An acceptor in a spherical valence band without spin–orbit coupling

The Luttinger parameters are γ₁ = 1 and γ₂ = γ₃ = 0.1. With spin-1 matrices J, in effective atomic units, H = 0.7p² − 0.3(p·J)² − 1/r. Enclose E, the second level with total angular momentum F = 1 and even parity, in the 3D continuum.

Bounds are rounded outwards (lower ones down, upper ones up), and each ε up to which W ≥ 0 is proved is rounded down. Gaps and percentages come from the printed numbers.

The bands' inverse masses are 0.8 and 1.4. The kinetic energy is ½p·Gp for a 9×9 matrix G, whose symmetric choice has eigenvalues 0.5 (×3), 1.1 (×5) and 2. The momenta commute, so 0.3iε_abc J_c can be added to G_ab for free, which makes them 0.8 (×8) and 2.6.

The kinetic energy is at least 0.4p², and the sector's second Coulomb level has n = 2, so E ≥ −1/(2·0.8·2²) ≥ −0.1563.

To prove E ≥ ε, show that H − ε has at most one negative eigenvalue. For a share t of the kinetic energy, write H − ε = [t(p² + λ²)/2 − 1/r] + W. The bracket is diagonal in the Sturmians, which are Coulomb functions with the common exponent λ and ⟨1/r⟩ = 1. Its entries are tλn − 1, with n = radial nodes + ℓ + 1, so only the first few are negative. W is a sum of squares ‖Xψ‖². Projecting each Xψ on a few Sturmians can only lower it, and leaves a finite matrix (Bazley–Fox).

Take t = 0.79, λ = 0.6 and ε = −0.1423, so that W = ½p·(G − 0.79)p + 0.0001. Drop the last term, which is positive. Let c₁ to c₁₀ be ψ's coefficients on (nℓ) = 1s, 2s, 3s, 3d, 4s, 4d, 5s, 5d, 6s, 6d. The bracket is nonnegative on all others, and on these it gives
  −0.526c₁² − 0.052c₂² + 0.422c₃² + 0.422c₄² + 0.896c₅² + 0.896c₆² + 1.37c₇² + 1.37c₈² + 1.844c₉² + 1.844c₁₀².
Projected on n ≤ 5, the term in p·(G − t)p adds
  0.06120(c₁ + (31√2/68)c₂ − (3√3/34)c₃ + (10√15/17)c₄ − (4/17)c₅ + (20√10/51)c₆ − (5√5/34)c₇ + 0.8286c₈ − (5√6/68)c₉ + 0.4059c₁₀)²
  + 0.08616(c₂ + (25√6/93)c₃ − 0.2805c₄ − (8√2/31)c₅ + (80√5/93)c₆ − (5√10/31)c₇ + 1.285c₈ − (5√3/31)c₉ + 0.6296c₁₀)²
  + 0.1016(c₃ − (4√5/21)c₄ + (3√3/10)c₅ − (2√30/35)c₆ − (√15/5)c₇ + (4√105/21)c₈ − (3√2/10)c₉ + (4√70/35)c₁₀)²
  + 0.02599(c₄ + 0.3918c₆ − 0.04408c₈ − 0.02159c₁₀)²
  + 0.09450(c₅ − (4√10/21)c₆ − (√6/3)c₉ + (8√210/63)c₁₀)²
  + 0.02927(c₆ + 0.4445c₈ − 0.05512c₁₀)²
  + 0.02899(c₈ + (√6/4)c₁₀)²
  + 0.01729(c₁₀)².
The sum has the diagonal −0.465, 0.0596, 0.562, 0.791, 1.03, 1.39, 1.46, 1.98, 1.93, 2.33. Eliminating c₁₀ down to c₁ gives the pivots 2.33, 1.92, 1.93, 1.43, 1.36, 0.995, 0.773, 0.509, 0.014, −0.515. With only one negative pivot, E ≥ −0.1423.

Now every square is projected on n ≤ N + 1. The upper bound is Rayleigh–Ritz's on n ≤ N, with its own λ, and both are checked in interval arithmetic.
N | functions | λ | t | lower | upper | gap/binding | seconds, given λ
2 | 2 | 0.6 | 0.79 | −0.1426 | −0.125 | 0.13 | 0.09
3 | 4 | 0.55 | 0.798 | −0.1406 | −0.1284 | 0.090 | 0.1
5 | 8 | 0.55 | 0.79 | −0.1380 | −0.13544 | 0.019 | 0.1
7 | 12 | 0.55 | 0.79 | −0.13705 | −0.13611 | 0.0069 | 0.1
10 | 18 | 0.55 | 0.79 | −0.13661 | −0.136267 | 0.0025 | 0.1
14 | 26 | 0.55 | 0.79 | −0.13643 | −0.136288 | 0.0010 | 0.1
20 | 38 | 0.55 | 0.79 | −0.136346 | −0.1362929 | 3.9e-4 | 0.1
28 | 54 | 0.55 | 0.79 | −0.136315 | −0.1362938 | 1.6e-4 | 0.1
40 | 78 | 0.55 | 0.79 | −0.1363014 | −0.1362940 | 5.4e-5 | 0.2
56 | 110 | 0.55 | 0.79 | −0.1362969 | −0.13629402 | 2.1e-5 | 0.3
80 | 158 | 0.55 | 0.79 | −0.13629502 | −0.13629403 | 7.3e-6 | 0.7
The binding energy obeys 0.13629403 ≤ −E ≤ 0.13629502, and relative gaps use its lower end. The earlier lower bounds fall short of the best upper one by 15% (heaviest mass) and 4.4% (the worked projection).

At N = 56 and λ = 0.55, a small t leaves more Sturmians with tλn < 1, and a large t makes W ≥ 0 fail sooner:
t | 1/(tλ) | W ≥ 0 is proved up to ε = | lower
0.08 | 22.7 | −0.0121 | −0.13668
0.2 | 9.09 | −0.0303 | −0.136366
0.4 | 4.55 | −0.0605 | −0.136318
0.79 | 2.30 | −0.1195 | −0.1362969

The best Ritz function's moments (uncertified) are ⟨1/r⟩ ≈ 0.273, ⟨r⟩ ≈ 5.48 and ⟨p²⟩ ≈ 0.315. The weights of ℓ = 0 and 2 are 0.9762 and 0.0238.

Other levels, bounded the same way:
sector | level | lower | upper | level − E ≥ | ≤
F = 2, odd | 1 | −0.13042 | −0.13040 | 0.00587 | 0.00590
F = 3, even | 1 | −0.05799 | −0.05798 | 0.07830 | 0.07832
F = 1, even | 1 | −0.53225 | −0.53223 | −0.39596 | −0.39593

Varying a factor on γ₂ and γ₃:
factor | binding at least | at most
0.3 | 0.12616 | 0.12617
0.6 | 0.12933 | 0.12935
0.9 | 0.13427 | 0.13429
1 | 0.13629 | 0.13630